Boundary terms in a cluster bound for the attractive Hubbard model on the cubic lattice of linked octahedra at n = 1

Spin-½ electrons move on an infinite three-dimensional lattice with sites A, B, C, D, E and F in each cell. Each cell's bonds, with the far end's cell offset in brackets, are of two types:
  α: A–B, A–C, A–E, A–F, B–C, B–D, B–F, C–D, C–E, D–E, D–F, E–F
  β: A–D(1,0,0), B–E(0,1,0), C–F(0,0,1)
Each site has five bonds.

  H = −Σ_bonds t T_ij + Σ_sites U d_i,

with T_ij = Σ_σ (c†_iσ c_jσ + h.c.), n_i = n_i↑ + n_i↓ and d_i = n_i↑ n_i↓. Here t = 1 and U = −3. There is n = 1 electron per site, and e is the ground-state energy per site.

Take the cluster A000 B000 C000 D000 E000 F001, with sites numbered 1 to 6 in that order. Sites are named by position, so B100 is site B of cell (1,0,0). Which equalities between the means of equivalent operators raise its lower bound on e most, starting from equal weights?

Bounds are rounded outwards (lower ones down, upper ones up). Gaps and percentages come from the printed numbers.

Averaging a ground state over the lattice's symmetries keeps its energy and gives equivalent terms equal means. All sites are equivalent. So if a cluster operator h has the same total coefficient, for each type of term, as one cell of H − μ Σ n_i, then 6e − 6μ = ⟨h⟩, which is at least the lowest level λ of h over all sectors of particle number and Sᶻ. Each bound has its own best μ, and a cluster's means refer to a mixture of the lowest states of h with the right density. The cluster has the bonds α 12 13 15 23 24 34 35 45, β 36. Equal weights give
  h = −1.5(T_12 + T_13 + T_15 + T_23 + T_24 + T_34 + T_35 + T_45) − 3 T_36 − 3(d_1 + d_2 + d_3 + d_4 + d_5 + d_6) − μ[(n_1 + n_2 + n_3 + n_4 + n_5 + n_6)],
and e ≥ −3.2309 at μ ≈ −1.52. The largest sector has 400 states. Some of the means that should agree are (uncertified)
  d_1 0.351, d_3 0.217, d_6 0.509;
  T_12 0.837, T_13 0.498;
  n_1 0.948, n_3 0.845, n_6 1.365.

Upper bounds come from trial states. Uncorrelated sites, filled at random so as to minimize just the on-site terms, have energy −1.5. A BCS state (on-site pair amplitudes up to 0.27) gives e ≤ −2.5663. Separate rods holding 13/15 of the bonds, in matrix-product states of bond dimension 50, give e ≤ −2.4419. A gap is the distance from a lower bound to −2.5663, relative to the energy −1.5 + 2.5663 = 1.0663 gained over the uncorrelated sites.

If operators O₁ and O₂ are equivalent in the lattice, a multiple of O₁ − O₂ may be added to h, and the best one forces ⟨O₁⟩ = ⟨O₂⟩. Below, operators are averaged over the permutations generated by (2 5) and (1 2)(4 5). We write S_i for the spin at i, P_ij = c†_i↑ c†_i↓ c_j↓ c_j↑ + h.c., X_ij = Σ_σ (c†_iσ c_jσ + h.c.) n_i,−σ, Y_ij = Σ_σ (c†_iσ c_jσ + h.c.)(n_i,−σ − n_j,−σ)², S_ij = ½ c†_i σ c_j + h.c. (σ being the Pauli matrices) and R_kij = c†_k↑ c†_k↓ (c_i↓ c_j↑ + c_j↓ c_i↑) + h.c. For the five types of operator whose means disagree most, among simple ones on up to three orbitals, imposing just the most violated relation gives
  n_1 n_3 n_4 − n_1 n_2 n_4, with mean 0.642: e ≥ −3.2149;
  Y_12 − Y_13, with mean 0.521: e ≥ −3.1707;
  n_6 − n_3, with mean 0.520: e ≥ −3.2037;
  P_12 − P_13, with mean 0.382: e ≥ −3.2121;
  X_63 − X_36, with mean 0.352: e ≥ −3.2065.
Each step below makes such trials and keeps the best, reoptimizing all coefficients. An arrow is a translation, and ~ another symmetry.
step | O₁ | O₂ | their sites | ⟨O₁⟩, ⟨O₂⟩ before | both after | lower bound | its rise as a share of the starting gap
1 | Y_12 | Y_13 | A000 B000 ~ A000 C000 | 0.803, 0.282 | 0.399 | −3.1707 | 9.1%
2 | d_6 | d_3 | F001 ~ C000 | 0.620, 0.214 | 0.367 | −3.0966 | 11%
3 | n_3 T_12 | n_1 T_23 | C000 A000 B000 ~ A000 B000 C000 | 0.752, 0.392 | 0.543 | −3.0669 | 4.5%
4 | d_3 T_14 | d_1 T_25 | C000 A000 D000 ~ A000 B000 E000 | −0.172, −0.356 | −0.170 | −3.0624 | 0.7%
5 | n_3 d_1 | n_1 d_2 | C000 A000 ~ A000 B000 | 0.374, 0.275 | 0.360 | −3.0506 | 1.8%
6 | n_3 d_1 | n_1 d_3 | C000 A000 ~ A000 C000 | 0.360, 0.276 | 0.297 | −3.0098 | 6.1%
7 | R_312 | R_123 | C000 A000 B000 ~ A000 B000 C000 | 0.155, 0.102 | 0.132 | −3.0051 | 0.7%
8 | T_12 | T_13 | A000 B000 ~ A000 C000 | 0.712, 0.644 | 0.670 | −3.0000 | 0.8%
9 | n_3 | n_1 | C000 ~ A000 | 1.052, 0.986 | 1.012 | −2.9943 | 0.9%
10 | d_1 | d_3 | A000 ~ C000 | 0.349, 0.332 | 0.339 | −2.9799 | 2.2%
11 | n_3 | n_6 | C000 ~ F001 | 1.011, 0.946 | 1.000 | −2.9737 | 0.9%
12 | X_63 | X_36 | F001 C000 ~ C000 F001 | 0.677, 0.637 | 0.646 | −2.9716 | 0.3%
13 | X_12 | X_31 | A000 B000 ~ C000 A000 | 0.359, 0.318 | 0.319 | −2.9675 | 0.6%
14 | R_134 | R_124 | A000 C000 D000 ~ A000 B000 D000 | −0.091, −0.140 | −0.119 | −2.9649 | 0.4%
15 | S_1·S_34 | S_1·S_24 | A000 C000 D000 ~ A000 B000 D000 | 0.069, 0.051 | 0.056 | −2.9628 | 0.3%

At step 6 the largest mismatch, 0.119 between R_125 and R_314, would have gained 0.0018, against 0.0408 for the one kept. Steps 1, 3, 4, 5, 6, 7, 12, 13, 14 and 15 bring in operators that h did not contain. Rounded to three decimals, the final certificate, at μ = −1.495, adds to h
  0.01(Y_12 − Y_13) + 1.94(d_6 − d_3) − 1.315(n_3 T_12 − n_1 T_23) − 0.498(d_3 T_14 − d_1 T_25) − 0.967(n_3 d_1 − n_1 d_2) − 0.284(n_3 d_1 − n_1 d_3) + 0.64(R_312 − R_123) + 3.223(T_12 − T_13) + 7.903(n_3 − n_1) + 11.793(d_1 − d_3) + 0.595(n_3 − n_6) + 0.896(X_63 − X_36) + 2.914(X_12 − X_31) + 0.414(R_134 − R_124) + 1.398(S_1·S_34 − S_1·S_24).
With 0, 1, 2, … electrons the lowest levels are about 0.00, −3.68, −8.806, −8.773, −8.806, −8.801, −8.807, −8.806, −8.807, −7.24, −6.41, −2.29, −0.06. The proved minimum gives e ≥ [−8.8068 − 1.495 × 6]/6 = −2.9628.

Optimizing the weights of H's terms imposes 5 relations and gives −2.9868. Whole families add to that:
family | more relations | lower bound | share of that gap closed
+ S_k·S_ij | 3 | −2.9732 | 3.2%
+ R_kij | 3 | −2.9753 | 2.7%
+ X_ij | 3 | −2.9778 | 2.1%
+ S_i·S_j | 1 | −2.9809 | 1.4%
+ n_i d_j | 3 | −2.9814 | 1.3%
+ n_k T_ij | 3 | −2.9818 | 1.2%
+ d_k T_ij | 3 | −2.9835 | 0.8%
+ P_ij | 1 | −2.9850 | 0.4%
+ Y_ij | 1 | −2.9852 | 0.4%
+ d_k S_i·S_j | 3 | −2.9853 | 0.4%
+ n_k S_i·S_j | 3 | −2.9858 | 0.2%
+ d_i d_j | 1 | −2.9863 | 0.1%
+ n_i n_j | 1 | −2.9864 | 0.1%
+ n_k n_i n_j | 1 | −2.9865 | 0.1%
+ the families on up to two orbitals together | 11 | −2.9680 | 4.5%
+ the families on up to three orbitals together | 30 | −2.9529 | 8.1%
The first eight families' largest mismatches at the optimized weights are S_3·S_14 −0.067 against S_1·S_25 −0.090; R_314 0.125 against R_125 −0.204; X_12 0.371 against X_13 0.310; S_1·S_3 −0.033 against S_1·S_2 −0.045; n_3 d_1 0.301 against n_1 d_2 0.246; n_1 T_25 −0.505 against n_3 T_14 −0.756; d_1 T_25 −0.184 against d_3 T_14 −0.276; P_12 0.315 against P_13 0.128.
The last row took 1 s from a warm start, and the 15 chosen relations reach 96% of its gain over their starting point.

The gap 0.3866 of the best bound splits among the terms of H by the difference of their uncertified means:
term | coefficient per site | mean in the bound | in the best trial state | part of the gap
d_i | −3 | 0.332 | 0.323 | 0.027
T_ij on α bonds | −2 | 0.665 | 0.568 | 0.194
T_ij on β bonds | −0.5 | 1.253 | 0.921 | 0.166

Result: −2.9529 ≤ e ≤ −2.5663, a gap of 36%. The lower bound comes from adding the families on up to three orbitals together, by a separate certificate that is not shown.